A two-dimensional donor in a lens-shaped cavity and an electric field

Hard parabolas keep an electron to r + z < 2 and r − z < 4, with H = −½∇² − 1/r − z, in effective atomic units. Enclose E, the lowest level that is odd in y, in the continuum (y, z) plane.

Bounds are rounded outwards (lower ones down, upper ones up), as are the least and greatest ratios before they are added. Gaps come from the printed numbers.

The cavity runs from z = −2 to 1, so the free atom gives E ≥ −2/9 − 1.

With ξ = r + z, η = r − z and ψ = y f(ξ)g(η), r(H − ε)ψ/ψ = α(ξ) + β(η) − 1, where
  αf = −ξf″ − 1.5f′ + (−0.25ξ² − ½εξ)f,
  βg = −ηg″ − 1.5g′ + (0.25η² − ½εη)g.
For positive f and g that vanish at the wall, min α + min β ≥ 1 proves E ≥ ε, and max α + max β ≤ 1 proves E ≤ ε, since (H − ε)ψ/ψ then has one sign (Barta). Put ξ = 2t in f and η = 4t in g, with derivatives in t from now on. When a quotient's numerator and denominator are expanded in t^j(1 − t)^(n − j), it is a weighted mean of the ratios of their coefficients.

At ε = 1.2:
  αf = −½t f″ − 0.75f′ − (1.2t + t²)f, and a finite α needs f″(1) = −(3/2)f′(1),
  f = (1 − t)(11 − t − 3t³ + t⁴) = 11 − 12t + t² − 3t³ + 4t⁴ − t⁵,
  α = (9 − 6.7t + 12.45t² − 12.75t³ + 3.6t⁴ + 1.8t⁵ − t⁶)/(11 − t − 3t³ + t⁴),
  with ratios 9/11 ≈ 0.818, 47.3/65 ≈ 0.728, 113.95/160 ≈ 0.712, 150.05/207 ≈ 0.725, 108.05/147 ≈ 0.735, 41.05/54 ≈ 0.760, 6.4/8 ≈ 0.800.
  βg = −0.25t g″ − 0.375g′ − (2.4t − 4t²)g, and a finite β needs g″(1) = −(3/2)g′(1),
  g = (1 − t)(9 − 16t² + 15t³ − 4t⁴) = 9 − 9t − 16t² + 31t³ − 19t⁴ + 4t⁵,
  β = (3.375 + 1.775t − 22t² + 65.9t³ − 100t⁴ + 69.6t⁵ − 16t⁶)/(9 − 16t² + 15t³ − 4t⁴),
  with ratios 3.375/9 ≈ 0.375, 22.025/54 ≈ 0.408, 37.5/119 ≈ 0.315, 63.15/131 ≈ 0.482, 34.075/80 ≈ 0.426, 8.425/27 ≈ 0.312, 2.65/4 ≈ 0.663.
Since 0.71 + 0.31 > 1, E ≥ 1.2.

At ε = 1.5:
  αf = −½t f″ − 0.75f′ − (1.5t + t²)f,
  f = (1 − t)(10 + 2t − 3t² − 2t³ + t⁴) = 10 − 8t − 5t² + t³ + 3t⁴ − t⁵,
  α = (6 + 3.5t + 0.25t² − 11.25t³ + 6t⁴ + ½t⁵ − t⁶)/(10 + 2t − 3t² − 2t³ + t⁴),
  with ratios 6/10 ≈ 0.6000, 39.5/62 ≈ 0.6371, 107.75/157 ≈ 0.6863, 144.75/206 ≈ 0.7027, 98.75/147 ≈ 0.6718, 33.25/54 ≈ 0.6157, 4/8 ≈ 0.5000.
  βg = −0.25t g″ − 0.375g′ − (3t − 4t²)g,
  g = (1 − t)(8 + 2t − 16t² + 13t³ − 3t⁴) = 8 − 6t − 18t² + 29t³ − 16t⁴ + 3t⁵,
  β = (2.25 + 0.75t − 25.375t² + 76.625t³ − 103t⁴ + 61t⁵ − 12t⁶)/(8 + 2t − 16t² + 13t³ − 3t⁴),
  with ratios 2.25/8 ≈ 0.2813, 14.25/50 ≈ 0.2850, (97/8)/114 ≈ 0.1064, 27.625/129 ≈ 0.2141, 15.875/80 ≈ 0.1984, 0.625/27 ≈ 0.0231, 0.25/4 ≈ 0.0625.
Since 0.703 + 0.285 < 1, E ≤ 1.5.

Polynomials fitted to flatten α and β do better, and are checked exactly. Numerical solutions guide the fits and each ε. The ranges are taken at ε ≈ E, and gaps are relative to the rise 1.58 above the free level. Degree 2 gave no enclosure.
degree | range of α | range of β | lower | upper | relative gap | seconds
3 | 0.13 | 0.69 | 1.0 | 2.4 | 0.89 | 0.2
4 | 0.088 | 0.25 | 1.18 | 1.57 | 0.25 | 0.1
6 | 7.4e-4 | 0.016 | 1.345 | 1.366 | 0.013 | 0.1
8 | 2.1e-6 | 9.3e-5 | 1.35528 | 1.35540 | 7.6e-5 | 0.2
11 | 1.4e-9 | 4.8e-7 | 1.35533772 | 1.35533828 | 3.5e-7 | 0.2
15 | 7.0e-14 | 3.9e-10 | 1.35533799859 | 1.35533799905 | 2.9e-10 | 0.3
α and β approach the separation constants 0.6979 and 0.3021 (uncertified).

Varying the limit on r + z:
limit on r + z | lower | upper
1.4 | 2.22707 | 2.22708
1.8 | 1.59714 | 1.59715
2 | 1.35533 | 1.35534
2.8 | 0.65572 | 0.65573